The Ising ferromagnet in a field on a two-dimensional net with coordination 4 and 5, from its Lee–Yang zeros

The infinite net has sites A, B, C and D in each cell (r₁,r₂). The bonds are A–B, A–C, A–C(0,−1), A–D(1,−1), B–C, B–C(−1,0), B–D, B–D(0,−1), C–D and their translates, where a bare letter means cell 0. Relative to all spins up, each bond of unlike spins has weight u = e^(−2βJ) = 3/5, and each down spin z = e^(−2βh) = 1/2. Bound p = lim (ln Z)/N per site.

Bounds, including that on the zeros' angle, are rounded outwards (lower ones down, upper ones up). Gaps come from the printed numbers.

By Lee and Yang all zeros lie at z = e^(iθ), so p is the mean of g(x) = ½ ln(1/4 + (1/2)x) over x = 2 − 2cos θ in [0, 4], and g's derivatives alternate in sign. The cluster expansion p = Σ bₖzᵏ gives cₖ = ⟨cos kθ⟩ = −k bₖ, and then ⟨x⟩ = 2 − 2c₁, ⟨x²⟩ = 6 − 8c₁ + 2c₂, and so on.

A cell has two sites of coordination 4 and two sites of coordination 5, nine bonds, two triangles and four four-rings. Expanding the density of down spins on Weitz's tree of self-avoiding walks gives, per cell of four sites:
4b₁ = 2u⁴ + 2u⁵, so c₁ = −324/3125
4b₂ = u⁶ + 6u⁷ − 6u⁹ − 3u¹⁰, so c₂ ≈ −0.06801
4b₃ = 2u⁸ + 12u⁹ + 10u¹⁰ − 28u¹¹ − (100/3)u¹² + 10u¹³ + 22u¹⁴ + (20/3)u¹⁵, so c₃ ≈ −0.05571
4b₄ = u⁸ + 9u¹⁰ + 20u¹¹ + (61/2)u¹² − 60u¹³ − 196u¹⁴ − 12u¹⁵ + 257u¹⁶ + 136u¹⁷ − 85u¹⁸ − 84u¹⁹ − (35/2)u²⁰, so c₄ ≈ −0.05370
4b₅ = 4u¹⁰ + 8u¹¹ + 16u¹² + 52u¹³ + 44u¹⁴ − 150u¹⁵ − 652u¹⁶ − 436u¹⁷ + 1318u¹⁸ + 1688u¹⁹ − (3248/5)u²⁰ − 1746u²¹ − 406u²² + 534u²³ + 326u²⁴ + (252/5)u²⁵, so c₅ ≈ −0.04674
4b₆ = 4u¹¹ + 10u¹² + 46u¹³ + 40u¹⁴ + 64u¹⁵ + 49u¹⁶ − 590u¹⁷ − (5564/3)u¹⁸ − 1912u¹⁹ + 4181u²⁰ + 10926u²¹ + 369u²² − 16534u²³ − 9661u²⁴ + 8892u²⁵ + 9983u²⁶ + 380u²⁷ − 2963u²⁸ − 1276u²⁹ − 154u³⁰, so c₆ ≈ −0.04247
The next cₖ are about −0.0383, −0.0348, −0.0305, −0.0267.

For k = 0, 1, …, the moments mₖ = ⟨xᵏ⟩ begin 1, 6898/3125, then about 6.69343, 22.4058, 78.5878, 283.258. The means of (4 − x)xᵏ begin 5602/3125, then about 2.13601, 4.36796, 11.0352, 31.0935. These means, and the rules and series below, use the unrounded cₖ.

A Gauss, Radau or Lobatto rule replaces the spectrum by a few weighted nodes with the same moments up to order K, fixing none, one or both ends of x's range as nodes. The others are the roots of a polynomial that is orthogonal under the weight which vanishes at those ends. The rule integrates a Hermite interpolant of g, whose remainder has one sign, so rules with a node at 0 give lower bounds and the others upper bounds.
K = 1: Lobatto gives 0.4482 g(0) + 0.5518 g(4) ≈ −0.311 + 0.224, so p ≥ −0.087.
   Gauss gives g(2.207), so p ≤ 0.152.
K = 2: Radau gives 0.2721 g(0) + 0.7279 g(3.032) ≈ −0.189 + 0.207, so p ≥ 0.018.
   Radau gives 0.6383 g(1.192) + 0.3617 g(4) ≈ −0.053 + 0.147, so p ≤ 0.094.
K = 3: Lobatto gives 0.1870 g(0) + 0.5343 g(2.045) + 0.2787 g(4) ≈ −0.130 + 0.064 + 0.113, so p ≥ 0.047.
   Gauss, from the roots of x² − 4.1905x + 2.5566, gives 0.4586 g(0.7412) + 0.5414 g(3.449) ≈ −0.109 + 0.184, so p ≤ 0.075.
K = 4: Radau, from the roots of x² − 5.048x + 5.156, gives 0.13716 g(0) + 0.41797 g(1.422) + 0.44487 g(3.626) ≈ −0.0951 − 0.0083 + 0.1611, so p ≥ 0.057.
   Radau, from the roots of x² − 3.1987x + 1.3748, gives 0.3533 g(0.5116) + 0.4267 g(2.687) + 0.2200 g(4) ≈ −0.1204 + 0.0994 + 0.0892, so p ≤ 0.069.

Gaps are relative to the last row's midpoint, p ≈ 0.0640, and K = 9 is skipped.
K | p ≥ | p ≤ | gap/p
5 | 0.0614 | 0.0658 | 6.9%
6 | 0.0628 | 0.0647 | 3.0%
7 | 0.06351 | 0.06429 | 1.2%
8 | 0.06377 | 0.06411 | 0.53%
10 | 0.063934 | 0.064001 | 0.10%
These rules and 10 exact moments took 3 s. Up to K = 1 the lower rules don't beat the trivial p ≥ 0. The cluster expansion begins with about 0.05184 + 0.008501 + 0.002321 + 0.0008390 ≈ 0.06350. Over a range of z, until the bounds grow wide, K = 8 gives:
z | p ≥ | p ≤
1/10 | 0.010728 | 0.010729
1/4 | 0.028398 | 0.028400
1/2 | 0.06377 | 0.06411
3/4 | 0.106 | 0.118

The magnetization is M = ⟨(3/4)/(1/4 + (1/2)x)⟩. That function's derivatives have the opposite signs, so the K = 10 rules swap sides and give 0.8358 ≤ M ≤ 0.8373. The lowest node of the upper rule for p, x = 0.150, proves that zeros come within 0.390 radians of z = 1.